Ground-state conditions on ⟨X⟩ for the mixed-field Ising antiferromagnet on a bond-depleted square lattice, J = (1, 0.8), g = 2.5, h = 2

Spins 1/2 with Pauli matrices X, Y, Z sit on an infinite square lattice with 1/4 of its bonds removed. Its 2D cell has two sites (A, B), and A(1,0) is A shifted by (1,0) cells. Each cell's three bonds form two symmetry classes:
class 1, J₁ = 1: A–A(1,0) (making chains)
class 2, J₂ = 0.8: A–B, A–B(0,−1) (making chains)
H = Σ J ZᵢZⱼ − h Σ Xᵢ − g Σ Zᵢ counts each bond once, with g = 2.5 and h = 2. Bound x(B), the mean of ⟨X⟩ over the B sites, from both sides, for every periodic state that has the least energy per site, e.

Bounds and ranges are rounded outwards (lower ends down, upper ends up). Widths and percentages come from the printed numbers.

Let z₁, z₂ be the means of ⟨ZZ⟩ over each class, x(A), x(B) those of ⟨X⟩ over each letter's sites and m(A), m(B) those of ⟨Z⟩ over each letter's sites. Then e = 0.5 z₁ + 0.8 z₂ − x(A) − x(B) − 1.25 m(A) − 1.25 m(B). A ground state is stationary, ⟨[H, O]⟩ = 0 for any local O. It is also stable, ⟨P†[H, P]⟩ ≥ 0, as no local operator P can lower its energy (Bratteli–Kishimoto–Robinson). Both conditions are linear in the state, so they survive averaging over symmetries.

Call B site 0 and its neighbours A, A(0,1) sites 1 to 2. Then
  [H, Z₀]/2i = 2Y₀
  [H, Y₀]/2i = 2.5 X₀ − 2Z₀ − 0.8 X₀Z₁ − 0.8 X₀Z₂
For P = aZ₀ + ibY₀, stability reads a²(2x(B)) + 2ab(2) + b²(2.5 m(B) + 2x(B) − 1.6 z₂) ≥ 0 for all real a and b. In particular a = ±b gives 4x(B) + 2.5 m(B) − 1.6 z₂ + 4 ≥ 0 and 4x(B) + 2.5 m(B) − 1.6 z₂ − 4 ≥ 0.
Stationarity of Y₀Z₁, with equivalent strings merged, is
  −0.8 x(B) + 2.5 ⟨X₀Z₁⟩ + 2⟨Y₀Y₁⟩ − 2z₂ − 0.8 ⟨X₀Z₁Z₂⟩ = 0.

Any state bounds e from above. These repeat a unit along the given cell vectors, perhaps with commuting or disjoint gates on top, so that interval arithmetic can evaluate them on the infinite lattice.
optimized unit | repeated by | e ≤
four unentangled spins | (2,0) (0,1) | −2.7068
two spins with 3 commuting gates exp(−iθSᶻSᶻ), one a bond, in local axes | (1,0) (0,1) | −2.7761
one 16-site cluster | (4,0) (0,2) | −2.7627
one 16-site cluster joined by three 4-site gates | (4,0) (0,2) | −2.7812

The matrix ⟨P†Q⟩ over any list of operators is positive semidefinite in every state. A ground state averaged over symmetries keeps its energy, so entries can be equated under translations and 4 point operations, and many vanish or coincide by spin symmetries and time reversal. Optimizing over the remaining entries, or moments, is a semidefinite program, whose dual certificate is verified in interval arithmetic. Lists are centred on A and B, with 1 included, and reach is the sum of an operator's sites' distances from the centre, in bonds. This positivity uses X, Y, Z to reach 2 (39+27); H's own bond strings to reach 3 (12+8); other Pauli strings on bonds to reach 1 (32+16); products of spins two steps apart to reach 2 (126+63). Stability uses X, Y, Z to reach 1 (15+9); bond strings to reach 1 (36+18). The equations come from those short products O of two listed operators whose commutator needs no new moment. Each row minimizes and maximizes x(B), and also e where no trial energy is assumed.
row | constraints | moments | equations | x(B) | width, of the possible 2 | e | seconds for x(B)
1 | positivity, and e at most the unentangled state's | 1183 | 0 | 0.452 to 0.908 | 23% | ≥ −2.7852 | 4
2 | positivity, and e at most the best trial state's | 1183 | 0 | 0.666 to 0.770 | 5.2% | ≥ −2.7852 | 4
3 | positivity and stationarity, with no trial state | 1183 | 72 | −0.767 to 0.749 | 76% | −2.7851 to 4.1973 | 3
4 | row 3, and stability for P on one site | 1183 | 72 | 0.700 to 0.726 | 1.3% | −2.7851 to −2.7080 | 4
5 | row 3, and stability for sums of one-site operators | 1183 | 72 | 0.714 to 0.723 | 0.45% | −2.7851 to −2.7634 | 5
6 | row 5, with bond strings in those sums | 1183 | 72 | 0.718 to 0.722 | 0.20% | −2.7851 to −2.7806 | 5
7 | row 6 without stationarity | 1183 | 0 | 0.717 to 0.722 | 0.25% | −2.7852 to −2.7804 | 3
8 | row 6, and e at most the best trial state's | 1183 | 72 | 0.718 to 0.722 | 0.20% | ≥ −2.7851 | 4
9 | row 8 with longer lists | 3459 | 484 | 0.719 to 0.721 | 0.10% | ≥ −2.7838 | 73

Row 9 takes H's own bond strings to reach 5 (28+22); three-spin products to reach 2 (162+27) for positivity and X, Y, Z to reach 3 (75+63) for stability. The trial energy alone (row 2) leaves a window of 0.104, stability and stationarity alone (row 6) leave 0.004, and together (row 8) they leave 0.004. With no wavefunction at all, the conditions prove e ≤ −2.7806, which beats the unentangled state but not the best one.

The rows' certificates aren't printed. Row 9 gives the best lower bound on e, and a trial state the best upper one. So −2.7838 ≤ e ≤ −2.7812, which is 0.0744 to 0.0770 below the unentangled state's −2.7068. Diagonalizing 16 sites with periods (4,0) (0,2) gives an uncertified −2.7858, which the lower bound rules out for the infinite lattice.
The result is 0.719 ≤ x(B) ≤ 0.721, from row 9. The unentangled state has 0.712, which is ruled out, and the best trial state has 0.720. Row 8 also bounds other symmetry-averaged means:
mean | proved range
z₁ | −0.136 to −0.099
z₂ | 0.102 to 0.122
x(A) | 0.888 to 0.901
ZZ on A–B(1,0) (2 steps apart) | 0.209 to 0.227
ZZ on A–A(0,1) (2 steps apart) | 0.060 to 0.167
ZZ on A–A(1,1) (3 steps apart) | −0.028 to 0.139

At other fields, row 6 needs no trial state to give:
h | x(B) | e | width of e's range, relative to its lower end
0.5 | 0.206 to 0.322 | −1.8307 to −1.7291 | 5.5%
1 | 0.446 to 0.501 | −2.0623 to −2.0304 | 1.5%
1.5 | 0.617 to 0.629 | −2.3984 to −2.3878 | 0.44%
2.5 | 0.785 to 0.787 | −3.1996 to −3.1972 | 0.075%
3 | 0.831 to 0.832 | −3.6320 to −3.6305 | 0.041%
4 | 0.888 to 0.889 | −4.5311 to −4.5304 | 0.015%